Gap at charge neutrality of a Dirac cone in a rectangular superlattice with plane group p2mm

In the infinite plane, H = σ·p + U + mσz with p = −i∇ and

U = 0.4 C₁ − 0.4 C₂
m = 0.5
C₁ = cos x
C₂ = cos x cos y

The coordinates are the phases of the reciprocal basis vectors b₁ and b₂, the second anticlockwise of the first, and energies are in units of ħ|b₁| times the cone's velocity. Reciprocal vectors G = (h, j) have integer entries, and |G|² = h² + 1.5j². Number the bands in order as …, −1, 1, …, continuing from the bare cones. Bound Δ = min E₁(k) − max E₋₁(k).

Bounds, including those on ‖W‖ and |k| below, are rounded outwards (lower ones down, upper ones up). Percentages and bounds on Δ come from the printed numbers.

Term-by-term estimates bound the two entries of W = U + mσz: −0.3 ≤ 0.5 + 0.4 C₁ − 0.4 C₂ ≤ 1.3 and −1.3 ≤ −0.5 + 0.4 C₁ − 0.4 C₂ ≤ 0.3. So ‖W‖ ≤ 1.3.

H has no lowest level, so a truncated matrix A gives no bound by itself. In the window |E| < 0.74, and for |k| ≤ 0.791, an omitted wave keeps a margin d = |G| − 0.791 − 1.3 − 0.74. If every d is positive, the omitted block of H − E has an inverse between ±1/d, even while W is being switched on. So by the Schur complement, with N states kept, bands −1 and 1 lie between levels N/2 and N/2 + 1 of A − R and the same levels of A + R, where R = Σ W|p⟩⟨p|W/d over the omitted states. A bound counts only if it falls inside the window. Where a coarse search puts the edges:

states | least d | E₋₁ at Γ, in A | certified | E₁ at Γ, in A | certified
18 | (√4 − 0.791) − 2.04 ≈ −0.83 | −0.4123 | no bound | 0.4123 | no bound
42 | (√9 − 0.791) − 2.04 ≈ 0.17 | −0.4050 | [−0.4075, −0.4011] | 0.4050 | [0.4011, 0.4075]
102 | (√22 − 0.791) − 2.04 ≈ 1.86 | −0.40476 | [−0.40476, −0.40475] | 0.40476 | [0.40475, 0.40476]

In A, E₋₁ is too low with 18 or 42 states, and E₁ is too high with 18 or 42 states. The lattice's symmetries, with the spin turned to match and time reversed for each reflection, leave 1/4 of the zone, a quadrilateral with corners Γ = (0, 0), X = (1/2, 0), Y = (0, 1/2) and S = (1/2, 1/2).

k | bare cones | E₋₁ | E₁
Γ | 0, 0 | [−0.405, −0.404] | [0.404, 0.405]
X | −0.50, 0.50 | [−0.516, −0.515] | [0.515, 0.516]
Y | −0.61, 0.61 | [−0.604, −0.603] | [0.603, 0.604]
S | −0.79, 0.79 | [−0.644, −0.643] | [0.643, 0.644]

A is affine in k. On a triangle, the top Ritz value of A + R in the centre's states up to band −1 is convex, and so greatest at a corner. Six triangles give E₋₁ ≤ −0.365:

corners | top Ritz value there
Γ, (0, 1/4), (1/4, 1/4) | −0.365, −0.463, −0.488
Γ, (1/4, 0), (1/4, 1/4) | −0.371, −0.439, −0.481
(0, 1/4), Y, (1/4, 1/4) | −0.466, −0.587, −0.487
(1/4, 0), X, (1/4, 1/4) | −0.442, −0.498, −0.478
(1/4, 1/4), Y, S | −0.495, −0.566, −0.616
(1/4, 1/4), X, S | −0.500, −0.457, −0.605

For E₁, add to A − R a large multiple of the projector on the centre's states up to band −1. By its rank, the least eigenvalue is still at most the level that bounds E₁. That is concave, and so least at a corner. Six triangles give E₁ ≥ 0.365:

corners | least eigenvalue there
Γ, (0, 1/4), (1/4, 1/4) | 0.365, 0.462, 0.488
Γ, (1/4, 0), (1/4, 1/4) | 0.371, 0.438, 0.481
(0, 1/4), Y, (1/4, 1/4) | 0.466, 0.586, 0.486
(1/4, 0), X, (1/4, 1/4) | 0.442, 0.498, 0.477
(1/4, 1/4), Y, S | 0.494, 0.566, 0.615
(1/4, 1/4), X, S | 0.500, 0.456, 0.604

Conversely, E₋₁ ≥ −0.40476 at Γ and E₁ ≤ 0.40476 there too, so Δ ≤ 0.80952. The slack is the distance to that, as a share of its size. Now bisect the worst cell repeatedly, each half keeping its parent's bound if that is better.

triangles | max E₋₁ ≤ | min E₁ ≥ | Δ ≥ | slack | time
6 + 6 | −0.365 | 0.365 | 0.730 | 9.8% | 0.2 s
24 + 24 | −0.40466 | 0.40466 | 0.80932 | 0.025% | 0.97 s

So 0.80932 ≤ Δ ≤ 0.80952. Discarding the cells whose bounds rule them out puts the maximum within 0.02 of Γ and the minimum within 0.02 of Γ, up to symmetry.